A donor in a parabolic dot and a magnetic field

The confinement has ω_x = 2, ω_y = 2 and ω_z = 2, and B = 3 lies along z. In effective atomic units and without spin, H = ½(p + A)² + 2x² + 2y² + 2z² − 1/r, with A = (−1.5y, 1.5x, 0). Enclose E, the lowest level with L_z = m = −2 and odd parity under z → −z, in the 3D continuum.

Bounds, including intermediate ones, are rounded outwards (lower ones down, upper ones up). Gaps and percentages come from the printed numbers.

In this sector H = H₀ − 1/r with H₀ = ½p² + 3.125ρ² + 2z² − 3, where ρ² = x² + y². Its transverse frequency is 2.5. Its spectrum in the sector starts at E₀ = 3·2.5 + 1.5·2 − 3 = 7.5.

Dropping the harmonic terms leaves the Coulomb level n = 4, so E ≥ −1/32 − 3. By the diamagnetic inequality in the half-space z > 0, 0.085(p + A)² − 1/r ≥ −0.125/0.17. The rest of H is at least 6.8635, so E ≥ 6.1282. The tangent 3.125ρ² ≥ 4.9937 − 1.995/ρ² turns |m| = 2 into 0.1 and n into 2.1, so dropping the well in z, E ≥ 1.8803. Giving 0.0375p² to the attraction puts its level n = 4 at −0.03125/0.075. Then H₀ − 0.0375p² starts at 10.5·√0.925 − 3 ≥ 7.0985. Together, E ≥ 6.6818. From above, the trial function r³ e^(−λr) with nℓ = 4f has ⟨H⟩ = 0.5λ² − 0.25λ − 3 + 61.875/λ², and λ = 3.4 gives E ≤ 7.2826.

To prove E ≥ ε, show that H − ε has no negative eigenvalue. For a share t of the kinetic energy, write H − ε = [t(p² + λ²)/2 − 1/r] + W. The bracket is diagonal in the Sturmians, which are Coulomb functions with the common exponent λ and ⟨1/r⟩ = 1. Its entries are tλn − 1, with n = radial nodes + ℓ + 1, so only the first few are negative. If W ≥ 0, then W ≥ WP(PWP)⁻¹PW for any projector P (Aronszajn), and with P on a few Sturmians that leaves a finite matrix. For one function φ, with w = ⟨s, Wφ⟩ on each Sturmian s, the determinant changes sign, so that one negative eigenvalue is lifted, if ⟨φ, Wφ⟩ + Σw²/(tλn − 1) < 0. Sturmians left out of a table have w = 0.

Take t = 0.05984, λ = 4 and ε = 6.7022. Then H₀ − 0.02992p² starts at 10.5·√0.94016 − 3 ≥ 7.18099. That is at least ε + tλ²/2 = 7.18092, so W ≥ 0. For the single Sturmian φ with nℓ = 4f,
  Wφ = [15.04256/r − 17.7022 + 3.125ρ² + 2z²]φ.
The table has each operator's element between s and φ at λ = 1. By scaling, w is their sum with the weights −17.7022/4 = −4.42555, 3.125/4³ ≈ 0.0488281 and 2/4³ = 0.03125, plus 15.04256 for s = φ.
s (nℓ) | overlap | ρ² | z² | w | tλn − 1 | w²/(tλn − 1)
4f | 4 | 60 | 30 | 1.2075 | −0.04256 | −34.259
5f | −√2 | −45√2 | −45√2/2 | 2.1569 | 0.1968 | 23.639
6f | 0 | 30 | 15 | 1.9336 | 0.43616 | 8.5721
6h | 0 | −12√5 | 12√5 | −0.47167 | 0.43616 | 0.51007
7f | 0 | −√30 | −√30/2 | −0.35302 | 0.67552 | 0.18448
7h | 0 | 2√15 | −2√15 | 0.13616 | 0.67552 | 0.027445
The last column and ⟨φ, Wφ⟩ = 1.2075 add up to −0.12 < 0. That lifts the bracket's only negative entry, so E ≥ 6.7022.

Now P takes all Sturmians with n ≤ N. The upper bound is Rayleigh–Ritz's in the same shells, with its own λ, and both are checked in interval arithmetic.
N | functions | λ | t | lower | upper | gap/binding | seconds, given λ
4 | 1 | 4 | 0.05984 | 6.702 | 7.31 | 0.77 | 0.03
5 | 2 | 5 | 0.0447 | 6.703 | 6.90 | 0.25 | 0.03
6 | 4 | 6 | 0.03414 | 6.7046 | 6.788 | 0.11 | 0.02
8 | 9 | 4 | 0.0595 | 6.70683 | 6.7139 | 0.0089 | 0.04
10 | 16 | 5 | 0.04453 | 6.706930 | 6.70776 | 0.0010 | 0.04
13 | 30 | 5 | 0.04453 | 6.706930 | 6.7070085 | 9.9e-5 | 0.05
17 | 56 | 5 | 0.04452 | 6.7069956 | 6.70700289 | 9.2e-6 | 0.05
23 | 110 | 8 | 0.021 | 6.70700286894 | 6.70700286910 | 2.0e-10 | 0.04
The binding energy obeys 0.79299713090 ≤ E₀ − E ≤ 0.79299713106, and relative gaps use its lower end. The earlier lower bounds fall short of the best upper one by 1230% (free atom), 73% (diamagnetic inequality), 609% (tangent), 3.2% (shared kinetic energy) and 0.61% (one-function projection). For a host like CdTe (mass 0.1, permittivity 10) the energy unit is 27.2 meV, so this level lies about 21.6 meV below E₀ at 70.5 T.

Keeping only the lowest angular momenta, at N = 13 and the same λ, with t searched afresh:
max ℓ | its weight in ψ at N = 23 (uncertified) | lower | upper
3 | 0.9893 | 6.7067 | 6.755
5 | 0.0106 | 6.706930 | 6.70768
7 | 7.5e-5 | 6.706930 | 6.707015
9 | 4.3e-7 | 6.706930 | 6.7070085

The best Ritz function's moments (uncertified), with the first trial's in brackets, are ⟨1/r⟩ ≈ 0.802 (0.850), ⟨ρ²⟩ ≈ 1.16 (1.30) and ⟨z²⟩ ≈ 0.714 (0.649).

Varying a factor on the confining frequencies:
factor | E₀ | binding at least | at most
0.3 | 2.747 | 0.54688 | 0.54689
0.7 | 5.255 | 0.69833 | 0.69834
1 | 7.5 | 0.79299 | 0.79300
1.4 | 10.73 | 0.90824 | 0.90825

The sector's lowest level of H + gρ² is concave in g, and its slope is the mean ⟨ρ²⟩. So the chords between lower bounds at ±g and E ≤ 6.70700286910 enclose that mean.
g | lower at g | lower at −g | mean ≥ | ≤
0.9 | 7.68710631802 | 5.57743454079 | 1.08 | 1.26
0.09 | 6.81070101274 | 6.60184788969 | 1.152 | 1.169
0.009 | 6.71743722360 | 6.69655394955 | 1.1593 | 1.1610
The magnetic moment is −dE/dB = 1 − 0.75⟨ρ²⟩, so it lies between 0.1292 and 0.1306.